Three different atoms in a one-dimensional trap

Atoms A, B and C of masses 1, 1 and 1 move on a continuous line, each in a harmonic trap with ħ = ω = 1. Pairs repel by gδ(x − x′), with g(AB) = 1, g(AC) = 3 and g(BC) = 0.5. E is the lowest level of odd parity of the internal motion, without the centre of mass's ½.

Bounds are rounded outwards (lower ones down, upper ones up); a tiny safety margin can shift even round values. Gaps come from the printed numbers.

In mass-scaled coordinates this is a plane oscillator, where a pair of reduced mass μ makes a δ line of strength γ = g√μ: 1√(1/2) = 0.70711 for AB, 3√(1/2) = 2.1213 for AC and 0.5√(1/2) = 0.35355 for BC. Each ordering fills a wedge of angle φ, with cos²φ = (1/2) × (1/2)/1² = 1/4 (60.00°) for BAC, cos²φ = (1/2) × (1/2)/1² = 1/4 (60.00°) for ABC and cos²φ = (1/2) × (1/2)/1² = 1/4 (60.00°) for ACB. Free levels are 2, 2, 4, 4, 4, 4, 6, 6, …, and hard cores on all three pairs give 1 + 180°/60.00° in BAC, so 2 ≤ E ≤ 4.

In the free states with (1, 0) and (0, 1) quanta along and across AB, √π V = 0.70711 × [[1, 0], [0, 0]] + 2.1213 × [[1/4, 0.4330], [0.4330, 3/4]] + 0.35355 × [[1/4, −0.4330], [−0.4330, 3/4]] ≈ [[1.326, 0.765], [0.765, 1.856]], with eigenvalues 0.781 and 2.401, so first order estimates 2 + 0.781/√π = 2.441.

Weinstein weakens each line by letting it act on only n Hermite modes. With G their free resolvent, each negative eigenvalue of 1/γ + G(ε) is a level lifted above ε. Take ε = 2.36 and the mode x exp(−x²/2), which leaves 0.86 for the motion across. On one line G = Γ(−0.18)/2Γ(0.32) = −1.1351. Between lines whose directions differ by θ, √π G = Σⱼ C(2j, j) 4⁻ʲ cos²ʲ⁻¹θ (cos²θ − 2j sin²θ)/(2j + 2 − ε):
AB and AC, θ = 60.00°: √(1/4) × [−1/0.36 − (5/8)/1.64 − (33/128)/3.64 − (85/1024)/5.64 − 0.0246/7.64 + …], so the whole series gives G = −0.9164
AB and BC, θ = 60.00°: √(1/4) × [−1/0.36 − (5/8)/1.64 − (33/128)/3.64 − (85/1024)/5.64 − 0.0246/7.64 + …], so G = −0.9164
AC and BC, θ = 180° − 60.00°: −√(1/4) × [−1/0.36 − (5/8)/1.64 − (33/128)/3.64 − (85/1024)/5.64 − 0.0246/7.64 + …], so G = 0.9164.
On AB, AC and BC, 1/γ + G = [[1.4142 − 1.1351, −0.9164, −0.9164], [−0.9164, 0.4714 − 1.1351, 0.9164], [−0.9164, 0.9164, 2.8284 − 1.1351]], with eigenvalues −1.27, −0.038 and 2.61. Of two free levels under 2.36, none can stay, so E ≥ 2.36. At 2.41, [[0.477, −0.825, −0.825], [−0.825, −0.466, 0.825], [−0.825, 0.825, 1.891]] lifts one of two, too few.

Rayleigh–Ritz with polynomials in each wedge's polar coordinates gives upper bounds. Gaps are relative to the shift from 2, about 0.367.
n | trial functions | lower | upper | gap | time
1 | 6 | 2.366 | 2.393 | 7.4% | 80 ms
2 | 18 | 2.36724 | 2.36774 | 0.14% | 90 ms
4 | 60 | 2.367355 | 2.367380 | 0.0068% | 0.11 s
8 | 126 | 2.3673738 | 2.3673777 | 0.0011% | 0.17 s
16 | 270 | 2.36737691 | 2.36737758 | 0.00018% | 0.30 s
So 2.36737691 ≤ E ≤ 2.36737758. Eight modes give 2.116 without AB (whose trial ⟨V⟩ is 0.146), 2.103 without AC (whose trial ⟨V⟩ is 0.007) and 2.184 without BC (whose trial ⟨V⟩ is 0.153).

The same methods enclose the other low levels of this symmetry.
level | free | bounds (lower at n = 8) | all cores hard
second | 2 | [2.805286, 2.805308] | 1 + 180°/60.00° ≈ 4.000 in ABC
third | 4 | [4.000000, 4.000001] | 1 + 180°/60.00° ≈ 4.000 in ACB
fourth | 4 | [4.322047, 4.322058] | 3 + 180°/60.00° ≈ 6.000 in BAC
fifth | 4 | [4.720044, 4.720110] | 3 + 180°/60.00° ≈ 6.000 in ABC
sixth | 4 | [4.808274, 4.808277] | 3 + 180°/60.00° ≈ 6.000 in ACB

Scaling all couplings:
g(AB), g(AC), g(BC) | lower at n = 16 | upper
0.1, 0.3, 0.05 | 2.0431938 | 2.0431939
0.5, 1.5, 0.25 | 2.2002983 | 2.2002986
2, 6, 1 | 2.6304187 | 2.6304216
10, 30, 5 | 3.448981 | 3.448995